Onsager's lower bound for Bk⁵⁵⁺

Bk⁵⁵⁺ (molybdenum-like berkelium) has 42 electrons and a fixed nucleus, with H = Σᵢ(−½∇ᵢ² − 97/rᵢ) + W (continuum, nonrelativistic, atomic units), where W sums 1/rᵢⱼ over 861 pairs. Bound its lowest energy E by replacing W with a one-electron potential.

Bounds are rounded outwards (lower ones down, upper ones up). Gaps and percentages come from the printed numbers.

The Hartree–Fock determinant [Kr] 4d⁶ ⁵D gives E ≤ −26841. Its repulsion, 5008, is a spherical Hartree energy of 5360 less X = 352 for exchange and self-interaction. Dropping W leaves hydrogenic shells with 2, 8, 18 and 14 electrons, so E ≥ −97²(2/2 + 8/8 + 18/18 + 14/32) ≥ −32344.

Smear each electron into a unit cloud ∝ exp(−|x − xᵢ|²/s²). By Newton's theorem two clouds repel by at most 1/rᵢⱼ, and the 42 clouds minus any screening charge σ have positive Coulomb energy, a square that we drop. If σ is a sum of Gaussians with charges q and radii a,

W ≥ Σᵢu(rᵢ) − D,  u(r) = Σq erf(r/√(a² + s²))/r − 1/(√(2π)s),  D = ΣΣqq′/√(π(a² + a′²)).

The electrons are now independent, so E is at least the sum of the 42 lowest levels of −½∇² − 97/r + u, less D. One Gaussian, with q = 36.3, a = 0.11 and s = 0.035, makes u = 36.3 erf(r/√0.013325)/r − 1/(0.035√(2π)) and D = 36.3²/(0.11√(2π)) ≤ 4778.93. Sturm counts bound the levels from below, per electron: 1s² −4363.86, 2s² −867.60, 2p⁶ −858.35, 3s² −302.57, 3p⁶ −292.68, 3d¹⁰ −269.80, 4s² −158.27, 4p⁶ −153.67, 4d⁶ −144.02, so E ≥ −22774.92 − 4778.93 ≥ −27554.

Mean radii run from 0.016 to 0.31, so let each electron take, at each r, the allowed s that makes u largest. Each row refits the parameters (the first four rows start from the later ones), and its gap is measured from −26841.

Gaussians in σ | total charge | allowed widths | E ≥ | gap | gap/X | seconds
1 | 36.3 | 0.035 | −27554 | 713 | 2.03 | 0.5
4 | 42.1 | 0.031 | −27408 | 567 | 1.61 | 0.4
4 | 42 | 0.02, 0.055 | −27257 | 416 | 1.18 | 0.7
4 | 42.2 | 0.017, 0.036, 0.084 | −27215 | 374 | 1.06 | 0.7
1 | 34.9 | all | −27410 | 569 | 1.62 | 0.3
2 | 40.1 | all | −27198 | 357 | 1.01 | 0.4
3 | 41.6 | all | −27175 | 334 | 0.949 | 1
4 | 41.9 | all | −27173 | 332 | 0.943 | 2

Of the first row's gap, more Gaussians alone remove 20%, free widths alone 20%, and both 53%.

With the single width 0.031, (q, a) = (1.1, 0.032), (5.2, 0.046), (15.7, 0.098), (20.1, 0.24) gives D ≤ 5038.97 and, per electron, the lower bounds 1s² −4324.28, 2s² −854.48, 2p⁶ −839.53, 3s² −299.15, 3p⁶ −289.49, 3d¹⁰ −268.26, 4s² −147.72, 4p⁶ −143.06, 4d⁶ −133.68, so E ≥ −22368.42 − 5038.97 ≥ −27408.

The last row's (q, a) = (1.7, 0.015), (5.3, 0.041), (15.8, 0.1), (19.1, 0.25) gives D ≤ 5196.98 (the unrounded sum of self-energies near 76.9, 273, 996, 582 and cross terms near 233, 300, 146, 874, 451, 1265). At a few radii, with one term for each Gaussian and the smeared electron's self-energy last, adding the terms as rounded:

r | best s | u(r) | screened charge 97 − ru
0.01 | 0.011 | 94 + 138 + 177 + 86 − 36 = 459 | 92.4
0.02 | 0.013 | 72 + 130 + 175 + 86 − 31 = 432 | 88.4
0.05 | 0.022 | 33.7 + 92.4 + 161.2 + 84.8 − 18.1 = 354.0 | 79.3
0.1 | 0.036 | 17.0 + 52.5 + 129.0 + 81.1 − 11.1 = 268.5 | 70.2
0.2 | 0.067 | 8.5 + 26.5 + 77.5 + 69.3 − 6.0 = 175.8 | 61.8
0.5 | 0.19 | 3.40 + 10.60 + 31.57 + 37.27 − 2.10 = 80.74 | 56.6

Its lowest levels, beside those of the bare nucleus:

subshell | electrons | −97²/2n² | level ≥ | running sum
1s | 2 | −4705 | −4261.59 | −8523.18
2s | 2 | −1176 | −843.06 | −10209.30
2p | 6 | −1176 | −822.58 | −15144.78
3s | 2 | −523 | −295.26 | −15735.30
3p | 6 | −523 | −285.21 | −17446.56
3d | 10 | −523 | −266.24 | −20108.96
4s | 2 | −294 | −141.08 | −20391.12
4p | 6 | −294 | −136.35 | −21209.22
4d | 6 | −294 | −127.75 | −21975.72

So E ≥ −21975.72 − 5196.98 ≥ −27173, and the gap of 332 is 1.2% of the upper bound's size and 6.6% of the repulsion. Deleting each Gaussian in turn, without refitting, costs 69, 296, 1082 and 596.

Evaluating each step in the determinant splits the gap (uncertified):

source | first row | last row
smearing | 319.6 | 146.0
square: clouds about their spherical mean | 247.1 | 183.1
square: that mean minus σ | 135.1 | 0.4
the rest: orbital relaxation, mesh and rounding | 11.2 | 2.5

The hole energy, u minus the potential of σ, stands in for exchange. Per electron:

orbital | ⟨r⟩ | s there | exchange | hole energy | ratio
1s | 0.016 | 0.012 | −34.2 | −52.3 | 1.5
2s | 0.065 | 0.026 | −14.3 | −24.8 | 1.7
2p | 0.055 | 0.024 | −14.3 | −27.6 | 1.9
3s | 0.16 | 0.053 | −7.06 | −12.9 | 1.8
3p | 0.15 | 0.050 | −6.93 | −13.7 | 2.0
3d | 0.13 | 0.044 | −6.75 | −14.6 | 2.2
4s | 0.31 | 0.10 | −3.56 | −6.87 | 1.9
4p | 0.31 | 0.10 | −3.31 | −7.09 | 2.1
4d | 0.29 | 0.097 | −3.21 | −7.29 | 2.3

Summed over the determinant's electrons, hole energies overshoot exchange by 36, 101, 131 and 54 in shells n = 1, 2, 3 and 4. The gap is 2.7 times the 4d orbital's binding energy, 125.